Six pairs in 12 uncorrelated levels, with constant pairing

A grain has 12 twofold levels at ε₁, …, ε₁₂ = 0, 1.7, 2.4, 2.7, 3.3, 3.8, 6.3, 7.5, 7.5, 8.5, 9.5, 11. With b_i† creating a pair in level i and n_i = b_i†b_i = 0 or 1, H = Σ 2ε_i n_i − Σ G_ij b_i†b_j, where G_ij = 0.8 for all i and j. Bound the lowest energy E of 12 electrons that are all paired (924 states).

Bounds are rounded outwards (lower ones down, upper ones up). Gaps come from the printed numbers.

The best single filling of six levels gives E ≤ 27.8 − 4.8 = 23. Second-order perturbation theory lowers that by 0.8²/5 + 0.8²/6 + 0.8²/7.2 + 0.8²/7.4 + … (36 terms) ≈ 2.128, to 20.872, which the bounds below show to be over E. ⟨H⟩ is linear in the positive matrix P_ij = ⟨b_i†b_j⟩ of trace 6, and a single pair's energies are ≥ −2.99, 1.56, 4.00, 5.11, …, so E ≥ 6·(−2.99) = −17.94. Yang's cap of 6·7/12 = 7/2 on P's eigenvalues gives E ≥ (7/2)·(−2.99) + (5/2)·1.56 ≥ −6.57.

Projected BCS gives E ≤ 16.808 and diagonalization gives E ≤ 16.718, a gain of 6.282 on the single filling, and gaps are shares of that. Minimizing ⟨H⟩ under more and more conditions that every state obeys (⪰ 0 marks a Gram matrix) gives lower bounds:
(1) P ⪰ 0, ⟨n_i⟩ ≤ 1 and Σ⟨n_i⟩ = 6 (78 moments, 30 ms): E ≥ −12.841, gap 471%. This optimum has |P(1,2)| = 1.00, above √((1 − ⟨n₁⟩)(1 − ⟨n₂⟩)) = √((1 − 1.00)(1 − 1.00)), which (2) forbids.
(2) Holes, ⟨b_i b_j†⟩ ⪰ 0 (78 moments, 40 ms): E ≥ 6.114, gap 169%.
(3) Positive density matrices for all 66 sets of two levels (144 moments, 0.2 s): E ≥ 6.114, no gain to these digits.
(4) ⟨n_i n_j⟩ ⪰ 0 and Σ_j ⟨n_i n_j⟩ = 6⟨n_i⟩ (144 moments, 0.2 s): E ≥ 16.383, gap 5.3%.
(5) The 24 matrices ⟨m b_i†b_j + (1 − m) b_j b_i†⟩ ⪰ 0, with m = n_k or 1 − n_k and i, j ≠ k (144 moments, 0.3 s): E ≥ 16.383, no gain to these digits.
(6) Both halves of (5) separately, with Σ_(k≠i,j) ⟨n_k b_i†b_j⟩ = 5 P_ij for i ≠ j (804 moments, 0.7 s): E ≥ 16.404, gap 5.0%.
At (5), dropping (2) gives 16.336, (3) gives 7.595 and (4) gives 12.833.

Some of the moments at some of these optima (uncertified), beside the trial states':
optimum | (1) | (2) | (4) | (6) | projected BCS | diagonalization
⟨n₁⟩ | 1.00 | 0.69 | 0.92 | 0.92 | 0.92 | 0.92
⟨n₃⟩ | 1.00 | 0.50 | 0.84 | 0.84 | 0.83 | 0.83
⟨n₄⟩ | 0.98 | 0.50 | 0.82 | 0.82 | 0.81 | 0.82
⟨n₅⟩ | 0.69 | 0.50 | 0.78 | 0.78 | 0.77 | 0.77
⟨n₆⟩ | 0.53 | 0.50 | 0.73 | 0.73 | 0.72 | 0.73
⟨n₇⟩ | 0.21 | 0.50 | 0.31 | 0.31 | 0.33 | 0.32
⟨n₈⟩ | 0.15 | 0.50 | 0.20 | 0.20 | 0.21 | 0.21
⟨n₉⟩ | 0.15 | 0.50 | 0.20 | 0.20 | 0.21 | 0.21
⟨n₁₀⟩ | 0.12 | 0.50 | 0.15 | 0.15 | 0.15 | 0.15
⟨n₁₂⟩ | 0.07 | 0.31 | 0.08 | 0.08 | 0.07 | 0.07
P(6,1) | 0.73 | 0.39 | 0.12 | 0.13 | 0.13 | 0.13
P(6,5) | 0.61 | 0.50 | 0.20 | 0.19 | 0.21 | 0.20
P(6,7) | 0.34 | 0.50 | 0.30 | 0.30 | 0.26 | 0.26
P(6,8) | 0.28 | 0.50 | 0.24 | 0.24 | 0.22 | 0.23
P(6,12) | 0.20 | 0.39 | 0.13 | 0.13 | 0.14 | 0.14
P's top eigenvalue | 6.00 | 5.64 | 2.38 | 2.38 | 2.37 | 2.35

So E is 16.404 to 16.718, with the lower bound from step (6), whose own certificate isn't printed. Other sectors are bounded by separate runs of step (6) and of the trial states. With levels 6 and 7 blocked by single electrons (energy 3.8 + 6.3) and five pairs in the rest, the total is 23.642 to 23.770. Breaking that pair changes the energy by 6.924 to 7.366, against 2.5 without interaction. With levels 5 and 7 blocked by single electrons (energy 3.3 + 6.3) and five pairs in the rest, the total is 24.007 to 24.146. Breaking that pair changes the energy by 7.289 to 7.742, against 3 without interaction.